Forces and potentials from energy bounds for ¹Σ⁺ and ³Σ⁺ in BH⁴⁺ at R = 1.25 bohr

Two electrons move in the continuum around fixed nuclei: B and H are a distance R apart, where R = 1.25. In atomic units Ĥ = h₁ + h₂ + 1/r₁₂, with h = −∇²/2 − 5/r_B − 1/r_H. Energies omit the nuclear repulsion, 5/1.25 = 4. The point group is C∞v, of whose rotations about the z axis only multiples of 45° are used to sort the states. In each of the sectors ¹Σ⁺ (totally symmetric) and ³Σ⁺, the levels are E₀ ≤ E₁ ≤ …, with each multiplet counted once. What does an enclosure of E₀ prove about the exact state?

Bounds are rounded outwards (lower ones and ρ down, upper ones up), and the factor 2λ + 2c − s is rounded up. Relative widths come from the printed numbers.

Certified lower bounds on the levels of h include −13.303 (1σ), −4.396 (2σ), −3.653 (3σ) and −2.271 (4σ). Their sums bound the levels of Ĥ, as the repulsion is positive. Bazley's projection, 1/r₁₂ ≥ (Q r₁₂ Q)⁻¹ with Q spanned by the pairs of 44 orbitals, restores part of it:

sector | some low configurations without repulsion | Bazley's E₀ ≥ | Bazley's E₁ ≥
¹Σ⁺ | (1σ)² −26.606, 1σ 2σ −17.699, 1σ 3σ −16.956 | −23.823 | −16.604
³Σ⁺ | 1σ 2σ −17.699, 1σ 3σ −16.956, 1σ 4σ −15.574 | −16.714 | −15.983

A normalized ψ of K correlated Gaussians has λ = ⟨Ĥ⟩ and r = (Ĥ − λ)ψ. Even with half its kinetic energy, h is certified to stay above −27. So with T the electrons' kinetic energy and any s > 0, Ĥ + c ≥ (T + s)/2 for c = 54 + s/2. Given ρ ≤ E₁ and μ ≥ ⟨r|(Ĥ + c)⁻¹|r⟩, the weighted Temple inequality bounds λ − E₀ by ε = μ(ρ + c)/(ρ − λ). Where Bazley's bound on E₀ is closer, ε is the distance to that. The part χ of ψ orthogonal to the exact state lies above ρ and has ⟨χ|Ĥ − E₀|χ⟩ ≤ ε, so ‖χ‖² ≤ b = ε/(ρ − λ) and ⟨χ|T|χ⟩ ≤ τ = 2ε + (2λ + 2c − s)b. By hydrogen's inequality ⟨χ|1/r|χ⟩ ≤ ‖χ‖‖∇χ‖, its 1/r₁₂ is at most √(bτ), and its Σ1/r over both electrons twice that. For an operator A ≥ 0, √⟨A⟩ obeys the triangle inequality, so the exact mean lies between the two values (√⟨ψ|A|ψ⟩ ± √⟨χ|A|χ⟩)², once the larger is divided by 1 − b. Each step is rounded outwards, with μ covering the rounding of λ, and each ± has one more unit in its last digit for the rounding of the root before it.

¹Σ⁺ has ρ = −16.604, s = 20 and c = 64. Some smaller bases give:

K | λ | μ | ε | b | τ | √(T in ψ) ± √τ | exact T
16 | −23.6342 | 0.00348 | 0.0235 | 0.00335 | 0.251 | 4.692 ± 0.502 | [17.5, 27.1]
32 | −23.63548 | 0.000305 | 0.00206 | 0.000293 | 0.0220 | 4.692 ± 0.150 | [20.6, 23.5]
64 | −23.635606 | 1.50×10⁻⁵ | 0.000102 | 1.46×10⁻⁵ | 0.00110 | 4.6922 ± 0.0333 | [21.70, 22.34]

At K = 128 (5.6 s), λ = −23.6356112 and μ = 1.63×10⁻⁶. Rounding up, ε = 0.0000110, b = 0.0000110/7.0316112 = 1.57×10⁻⁶, τ = 2·0.0000110 + 60.73·1.57×10⁻⁶ = 0.000118 and √(bτ) = 1.37×10⁻⁵.

A | mean in ψ | its root ± √(bound in χ) | exact mean | relative width
T | 22.01669 | 4.6922 ± 0.0110 | [21.91, 22.13] | 1.0%
1/r₁₂ | 2.813029 | 1.67721 ± 0.00372 | [2.800, 2.826] | 0.92%
Σ1/r_B | 9.371124 | 3.06123 ± 0.00525 | [9.339, 9.404] | 0.69%
Σ1/r_H | 1.609705 | 1.26874 ± 0.00525 | [1.596, 1.624] | 1.7%

³Σ⁺ has ρ = −15.983, s = 20 and c = 64. Some smaller bases give:

K | λ | μ | ε | b | τ | √(T in ψ) ± √τ | exact T
32 | −16.7042 | 0.00311 | 0.0098 | 0.0136 | 1.04 | 3.87 ± 1.03 | [8, 25]
64 | −16.7056 | 0.000245 | 0.0084 | 0.0117 | 0.890 | 3.871 ± 0.945 | [8, 24]
128 | −16.70570 | 3.25×10⁻⁵ | 0.00216 | 0.00299 | 0.228 | 3.871 ± 0.479 | [11.5, 19.0]

At K = 256 (20 s), λ = −16.705714 and μ = 5.27×10⁻⁶. Rounding up, ε = 0.000351, b = 0.000351/0.722714 = 0.000486, τ = 2·0.000351 + 74.59·0.000486 = 0.0370 and √(bτ) = 0.00425.

A | mean in ψ | its root ± √(bound in χ) | exact mean | relative width
T | 14.9811 | 3.871 ± 0.194 | [13.5, 16.6] | 21%
1/r₁₂ | 0.93649 | 0.9677 ± 0.0653 | [0.81, 1.07] | 28%
Σ1/r_B | 6.06970 | 2.4637 ± 0.0923 | [5.62, 6.54] | 15%
Σ1/r_H | 2.27486 | 1.5083 ± 0.0923 | [2.00, 2.57] | 25%

The total energy E is E₀ ∈ [λ − ε, λ] plus the centres' own 4. The virial theorem gives the force on a uniform stretch, −R dE/dR = E + ⟨T⟩:

state | E | E + ⟨T⟩ | dE/dR | the frame tends to
¹Σ⁺ | [−19.6357, −19.6356] | [2.2743, 2.4944] | [−2.00, −1.81] | expand
³Σ⁺ | [−12.7061, −12.7057] | [0.7939, 3.8943] | [−3.2, −0.6] | expand

The exact means are ordered as follows.
T: ³Σ⁺ < ¹Σ⁺
1/r₁₂: ³Σ⁺ < ¹Σ⁺
Σ1/r_B: ³Σ⁺ < ¹Σ⁺
Σ1/r_H: ¹Σ⁺ < ³Σ⁺